Density-matrix bounds for H₃NPH⁺ as the P–N bond stretches, (5e, 5o)

The model geometry is Cs, with these bond lengths in Å: P–N 1.90; N–H1, N–H2 1.03; N–H3 1.03; P–H4 1.42. Angles: H3–N–P 110°, H1–N–P 112°, H4–P–N 90°. Dihedrals: H1–N–P–H4 61°, H3–N–P–H4 180°. From there P–N is set to r = 1.6, 1.9, 2.3, 2.8, 3.2, 3.8 and 4.8 Å, the pieces moving rigidly. At each point H is the Coulomb Hamiltonian of 5 electrons in the 5 natural orbitals of a ²A″ CASSCF/cc-pVDZ solution, with 10 inner orbitals (8 a′, 2 a″) kept full. This finite model is defined by its integrals in double precision, and its lower bounds say nothing about the continuum.

Orbitals at 1.9 Å (Cs labels; main atomic weights):
1 (a′): σ(P–N, P–H4); P 3p 44%, N 2p 26%
2 (a′): σ(P–N, P–H4); P 3p 32%, N 2p 32%, H4 1s 25%
3 (a″): P 3p
4 (a′): σ*(P–N, P–H4); P 3p 41%, H4 1s 24%
5 (a′): σ*(P–N, P–H4); P 3p 54%, H4 1s 25%, non-valence 11%

E(r) is H's lowest doublet eigenvalue, in millihartree (mEh) from −397.253 hartree. The correlation energy will mean its depth below Φ, the high-spin determinant of these orbitals with most weight in that state. How do the lower bounds hold up along this path, and what do they prove about its shape?

Energy bounds are rounded outwards (lower ones down, upper ones up). The gaps and percentages that follow come from the printed numbers, and are rounded up where marked ≤.

⟨H⟩ is linear in the one- and two-electron density matrices (the moments), so its minimum under conditions that every state obeys is a lower bound, here certified in interval arithmetic. The minimizing moments are called the optimum. With annihilators a, occupations n = a†a and their total N, ⟨B†B⟩ ≥ 0 for any linear combination B of monomials aa (D), a†a† (Q) or a†a (G). For aaa (T1) or a†aa (T2), the three-electron terms cancel in ⟨B†B + BB†⟩ ≥ 0. With S_z = S = 1/2, the sum rules are ⟨X(N↑ − 3)⟩ = ⟨X(N↓ − 2)⟩ = ⟨XS₊⟩ = 0 for X = 1 or a†a.

Full CI gives the trial state Ψ (²A″), which is numerically exact, so the gaps below are the lower bounds' own slack.
r | natural occupations | weight of Φ | correlation energy | E ≤
1.6 Å | 1.99 1.98 1.00 0.02 0.01 | 0.98 | 28.7 | 11.843
1.9 Å | 1.98 1.97 1.00 0.03 0.02 | 0.98 | 34.4 | −34.158
2.3 Å | 1.98 1.95 1.00 0.05 0.02 | 0.96 | 40.8 | −16.322
2.8 Å | 1.97 1.94 1.00 0.06 0.02 | 0.96 | 43.1 | 24.424
3.2 Å | 1.97 1.96 1.00 0.04 0.03 | 0.97 | 38.5 | 52.120
3.8 Å | 1.98 1.97 1.00 0.03 0.02 | 0.98 | 30.4 | 78.212
4.8 Å | 1.99 1.97 1.00 0.03 0.01 | 0.98 | 28.1 | 93.588

Lower bounds, with each gap as a share of the correlation energy:
r | DQ | DQG | DQG+T1 | DQG+T1+T2
1.6 Å | 1.32 (37%) | 11.308 (1.9%) | 11.836 (0.024%) | 11.842 (≤ 0.0035%)
1.9 Å | −49.08 (43%) | −34.783 (1.8%) | −34.172 (0.041%) | −34.159 (≤ 0.0030%)
2.3 Å | −32.35 (39%) | −17.008 (1.7%) | −16.349 (0.066%) | −16.323 (≤ 0.0025%)
2.8 Å | 9.89 (34%) | 23.819 (1.4%) | 24.395 (0.067%) | 24.423 (≤ 0.0024%)
3.2 Å | 39.77 (32%) | 51.800 (0.83%) | 52.102 (0.047%) | 52.119 (≤ 0.0026%)
3.8 Å | 71.66 (22%) | 78.191 (0.069%) | 78.210 (≤ 0.0066%) | 78.211 (≤ 0.0033%)
4.8 Å | 89.60 (14%) | 93.587 (≤ 0.0036%) | 93.587 (≤ 0.0036%) | 93.587 (≤ 0.0036%)
mean seconds | 0.1 | 0.2 | 0.4 | 1.6

Next is the DQG optimum, uncertified. An eigenvalue is the least value of a condition's mean square over B with coefficients of norm 1 (– if above −10⁻⁵). Points where its gap is at most 0.002 mEh are left out.
r | DQG gap | largest difference from Ψ's occupations | T1 eigenvalue | T2 eigenvalue | gap closed by T1
1.6 Å | 0.535 | 0.0005 | −0.00094 | −0.0016 | 99%
1.9 Å | 0.625 | 0.0015 | −0.0015 | −0.0025 | 98%
2.3 Å | 0.686 | 0.0010 | −0.0022 | −0.0036 | 96%
2.8 Å | 0.605 | 0.0012 | −0.0025 | −0.0038 | 95%
3.2 Å | 0.320 | 0.0006 | −0.0013 | −0.0021 | 94%
3.8 Å | 0.021 | < 0.0001 | −0.00021 | −0.00025 | 90%

At 1.9 Å, Ψ has the leading weights |22100⟩ 0.975, |11111⟩ 0.010, |20102⟩ 0.0040 (digits are occupations of that point's natural orbitals, in order). The DQG optimum violates T1, for example on orbitals 1, 2 [σ(P–N, P–H4)] and 4 [σ*(P–N, P–H4)]. Take B₁ = a₄↓a₂↓a₂↑ and B₂ = a₄↓a₁↓a₁↑ (braces are anticommutators).
rounded mean of | Ψ | DQG
{B₁†, B₁} = n₂↑n₂↓n₄↓ + (1−n₂↑)(1−n₂↓)(1−n₄↓) = 1 − n₂↑ − n₂↓ − n₄↓ + n₂↑n₂↓ + n₂↑n₄↓ + n₂↓n₄↓ | 0.0078 | 0.0097
{B₂†, B₂} = n₁↑n₁↓n₄↓ + (1−n₁↑)(1−n₁↓)(1−n₄↓) | 0.0046 | 0.0034
{B₁†, B₂} = [n₄↓ + (1−n₄↓)]a†₂↑a†₂↓a₁↓a₁↑ = a†₂↑a†₂↓a₁↓a₁↑ | 0.0058 | 0.0067
In the last column the cross term's size exceeds the Cauchy–Schwarz limit √(0.0097×0.0034) = 0.0057. For B = B₁ − 2B₂, ⟨B†B + BB†⟩ = 0.0097 + 4×0.0034 − 4×0.0067 = −0.0035, against 0.0030 in Ψ. Alone, this 2×2 block gives E ≥ −34.740, closing 6.9% of the gap.

That optimum also violates T2, for example on orbitals 1, 2 [σ(P–N, P–H4)] and 4, 5 [σ*(P–N, P–H4)]. Take B₁ = a†₅↑a₄↓a₂↑ and B₂ = a†₄↑a₄↓a₁↑.
rounded mean of | Ψ | DQG
{B₁†, B₁} = n₂↑n₄↓(1−n₅↑) + (1−n₂↑)(1−n₄↓)n₅↑ = n₅↑ + n₂↑n₄↓ − n₂↑n₅↑ − n₄↓n₅↑ | 0.0080 | 0.0099
{B₂†, B₂} = n₁↑(1−n₄↑)n₄↓ + (1−n₁↑)n₄↑(1−n₄↓) | 0.0056 | 0.0037
{B₁†, B₂} = −[n₄↓ + (1−n₄↓)]a†₂↑a†₄↑a₅↑a₁↑ = −a†₂↑a†₄↑a₅↑a₁↑ | 0.0065 | 0.0071
In the last column the cross term's size exceeds the Cauchy–Schwarz limit √(0.0099×0.0037) = 0.0061. For B = B₁ − 2B₂, ⟨B†B + BB†⟩ = 0.0099 + 4×0.0037 − 4×0.0071 = −0.0037, against 0.0044 in Ψ. Alone, this 2×2 block gives E ≥ −34.765, closing 2.9% of the gap.

At 2.3 Å, where the DQG gap is largest in mEh, Ψ has the leading weights |22100⟩ 0.964, |20120⟩ 0.022, |02102⟩ 0.010. The DQG optimum violates T2, for example on orbitals 1 [σ(P–H4)], 4 [σ*(P–N)] and 5 [σ*(P–H4)]. Take B₁ = a†₄↑a₅↓a₁↑ and B₂ = a†₄↑a₄↓a₁↑.
rounded mean of | Ψ | DQG
{B₁†, B₁} = n₁↑(1−n₄↑)n₅↓ + (1−n₁↑)n₄↑(1−n₅↓) = n₄↑ − n₁↑n₄↑ + n₁↑n₅↓ − n₄↑n₅↓ | 0.0005 | 0.0005
{B₂†, B₂} = n₁↑(1−n₄↑)n₄↓ + (1−n₁↑)n₄↑(1−n₄↓) | 0.0006 | 0.0001
{B₁†, B₂} = [n₁↑(1−n₄↑) − (1−n₁↑)n₄↑]a†₅↓a₄↓ = (n₁↑ − n₄↑)a†₅↓a₄↓ | 0.0003 | 0.0012
In the last column the cross term's size exceeds the Cauchy–Schwarz limit √(0.0005×0.0001) = 0.0002. For B = B₁ − B₂, ⟨B†B + BB†⟩ = 0.0005 + 0.0001 − 2×0.0012 = −0.0018, against 0.0005 in Ψ. Alone, this 2×2 block gives E ≥ −17.002, closing 0.9% of the gap.

That optimum also violates T1, for example on orbitals 1 [σ(P–H4)], 2 [σ(P–N)], 4 [σ*(P–N)] and 5 [σ*(P–H4)]. Take B₁ = a₅↓a₂↓a₂↑ and B₂ = a₄↓a₂↑a₁↓.
rounded mean of | Ψ | DQG
{B₁†, B₁} = n₂↑n₂↓n₅↓ + (1−n₂↑)(1−n₂↓)(1−n₅↓) = 1 − n₂↑ − n₂↓ − n₅↓ + n₂↑n₂↓ + n₂↑n₅↓ + n₂↓n₅↓ | 0.0326 | 0.0310
{B₂†, B₂} = n₁↓n₂↑n₄↓ + (1−n₁↓)(1−n₂↑)(1−n₄↓) | 0.0005 | −0.0001
{B₁†, B₂} = −[n₂↑ + (1−n₂↑)]a†₂↓a†₅↓a₄↓a₁↓ = −a†₂↓a†₅↓a₄↓a₁↓ | 0.0025 | 0.0048
The last column's −0.0001 for B₂ is already impossible, and the cross term makes it worse. For B = B₁ − 4B₂, ⟨B†B + BB†⟩ = 0.0310 − 16×0.0001 − 8×0.0048 = −0.0090, against 0.0206 in Ψ. Alone, this 2×2 block gives E ≥ −17.005, closing 0.4% of the gap.

One point's lower bound and another's upper bound enclose E(4.8 Å) − E(1.9 Å), which the trial energies put at 127.746.
conditions | at least | at most | width over that
DQG | 93.587 − (−34.158) = 127.745 | 93.588 − (−34.783) = 128.371 | 0.49%
DQG+T1 | 93.587 − (−34.158) = 127.745 | 93.588 − (−34.172) = 127.76 | 0.012%
DQG+T1+T2 | 93.587 − (−34.158) = 127.745 | 93.588 − (−34.159) = 127.747 | 0.0016%
DQ proves that 1.9 Å is the lowest of these points in this orbital space.